Weighted clusters for the spin-3/2 Heisenberg model on a four-coordinated hexagonal net, J = (1, −0.6)

Spins 3/2 sit on an infinite four-coordinated hexagonal net. Its 3D cell has six sites (A1 to A6), and A3(0,0,−1) is A3 shifted by (0,0,−1) cells. Each cell's twelve bonds form two symmetry classes:
class 1, J₁ = 1: A1–A3, A1–A3(0,0,−1), A2–A4, A2–A4(0,0,1), A5–A6, A5–A6(0,0,−1) (making chains)
class 2, J₂ = −0.6: A1–A2, A1–A6(0,1,−1), A2–A5(−1,0,1), A3–A4(1,1,1), A3–A5, A4–A6 (making chains)
H = Σ J Sᵢ·Sⱼ counts each bond once, with ħ = 1. Bound the ground-state energy per site, e.

Bounds are rounded outwards (lower ones down, upper ones up). Unless stated otherwise, gaps and percentages come from the printed numbers.

Let c₁, c₂ be the means of ⟨S·S⟩ over each class. Then e = c₁ − 0.6 c₂. Adding angular momenta shows −c₂ ≥ −9/4 on a bond and 2c₁ ≥ −6 on a two-arm star (A1, A3, A3(0,0,−1)). Multiplying by 0.6 and 0.5 and summing gives e ≥ −4.3500.

Any state bounds e from above. These repeat a unit along the given cell vectors, perhaps with commuting or disjoint gates on top, so that interval arithmetic can evaluate them on the infinite lattice.
optimized unit | repeated by | e ≤
18 unentangled spins | (2,1,0) (1,2,0) (0,0,1) | −3.15 + 10⁻⁶
18 spins with 36 commuting gates exp(−iθSᶻSᶻ), one a bond, in local axes | (2,1,0) (1,2,0) (0,0,1) | −3.4209
two 8-site and one 2-site cluster | (2,1,0) (1,2,0) (0,0,1) | −3.2961
two 8-site and one 2-site cluster joined by nine 2-site gates | (2,1,0) (1,2,0) (0,0,1) | −3.4552

For Anderson's cluster bound, spread one cell's total couplings, 6 for c₁ and −3.6 for c₂, over the matching terms in a cluster, to make an operator W. Averaged over its symmetry copies, ⟨W⟩ = 6e in the ground state, so e ≥ λ/6 for its lowest eigenvalue λ. The weights can be tuned, and other terms added with weights that cancel over equivalent places, since neither changes that average. These are four of 25 clusters tried with tuned weights, each the best trade-off of bound and simplicity in its size range, except III, picked as a weaker contrast:
I, A1 with two of its four neighbours and two further sites: A1, A3, A3(0,0,−1), A5, A4(1,1,0)
II, a class-2 bond with four of its six neighbours: A1, A2, A3, A4, A3(0,0,−1), A4(0,0,1)
III, a hexagon: A1, A2, A4, A6, A5, A3
IV, a class-2 bond with four of its six neighbours and two further sites: A1, A2, A3, A4, A3(0,0,−1), A4(0,0,1), A5, A6

The table has certified lower bounds on e, with the number of free weights in brackets. The gap is from a row's best bound to the best trial state's energy, relative to that energy's magnitude, 3.4552.
cluster | sites | bonds by class | equal weights | tuned weights | added pair terms | added four-site terms | gap | seconds
I | 5 | 2+2 | −4.1937 | none free | none free | none free | 21% | <0.1
II | 6 | 4+1 | −4.0927 | −4.0927 (1) | −4.0927 (2) | none free | 18% | 0.1
III | 6 | 3+3 | −4.2089 | none free | none free | none free | 22% | <0.1
IV | 8 | 5+3 | −3.8469 | −3.8108 (3) | −3.7577 (12) | not run | 8.8% | 19
On IV, tuned weights close 9.2% of the gap from −3.8469 and added pair terms 14%. The 5 sites of I beat the 6 of III by 0.0152.

Number the sites of IV from 1 to 8. Each row's terms share its weight evenly.
for | terms | equal weight | mean in a ground state of that W | tuned weight
c₁ | 1–3, 2–4 | 2.4 | −2.617 | 3.2
c₁ | 1–5, 2–6 | 2.4 | −2.982 | 2.1
c₁ | 7–8 | 1.2 | −3.001 | 0.7
c₂ | 1–2 | −1.2 | 1.633 | −1.5
c₂ | 3–7, 4–8 | −2.4 | 1.701 | −2.1
Equal weights let c₁ be −3.001 on 7–8 but −2.617 on the equivalent 1–3. Tuning gives these two terms the weights 0.70 and 1.6, and both means become −2.806 in a mixture of the tuned W's lowest states. For total Sᶻ = 1, 2, 3, 4, 5, W's lowest levels are −22.8748, −22.8748, −22.8748, −22.8319, −22.2425, and no other sector goes below the least of them. With these rounded weights, interval Cholesky factorization proves W ≥ −22.8749, so e ≥ −3.8125. The table's −3.8108 comes from a separate certificate, with the weights tuned to seven decimals.

That optimum still tells apart operators that the lattice makes equivalent. Added terms equalize the sets (a), (b) and (c) in turn, each the best of up to four tried, using four of the nine further free weights.
set | added terms | mean just before its turn | weight
(a) | S·S on 1–4, 2–3 | −1.320 | −1.04
(a) | S·S on 1–7, 2–8 | −1.119 | 1.05
(a) | S·S on 3–8, 4–7 | −0.997 | −0.01
(b) | S·S on 1–8, 2–7 | 0.152 | −0.42
(b) | S·S on 3–4 | 0.458 | 0.42
(c) | (S·S)² on 1–8, 2–7 | 3.855 | 0.08
(c) | (S·S)² on 3–4 | 3.227 | −0.08
The five earlier weights are now 3.54, 2.35, 0.11, −4, 0.4. With this rounding, W ≥ −22.5620, so e ≥ −3.7604, a gain of 0.0521. With unrounded weights, the three steps bring 83%, 9% and 8% of the gain. The table's −3.7577 comes from a separate certificate, with all twelve free weights tuned to seven decimals.

The best lower bound is the table's entry for IV with added pair terms, whose certificate isn't printed. So −3.7577 ≤ e ≤ −3.4552, which is 0.3052 to 0.6077 below the unentangled state's −3.15.
uncertified mean | optimum of cluster IV | best trial state | difference × coefficient in e
c₁ | −2.7328 | −2.5527 | 0.1801
c₂ | 1.7082 | 1.5043 | 0.1223
The last column adds up to 0.3024, which differs from cluster IV's gap of 0.3025 owing to rounding.

Retuning cluster II, without added terms, at other values of J₂ gives these bounds, beside its uncertified means:
J₂ | e ≥ | c₁ | c₂
−1.2 | −5.3964 | −2.75 | 2.20
−1 | −4.9571 | −2.77 | 2.19
−0.8 | −4.5216 | −2.79 | 2.16
−0.4 | −3.6760 | −2.86 | 2.03
−0.2 | −3.2880 | −2.93 | 1.80
0.2 | −3.3677 | −2.92 | −2.22
Used as a trial state at another J₂, the original ground state has energy e + (c₂)(J₂ + 0.6), which can't be below that row's bound. Since e ≤ −3.4552, J₂ = −0.2 gives c₂ ≥ (−3.2880 + 3.4552)/0.4 ≥ 0.418.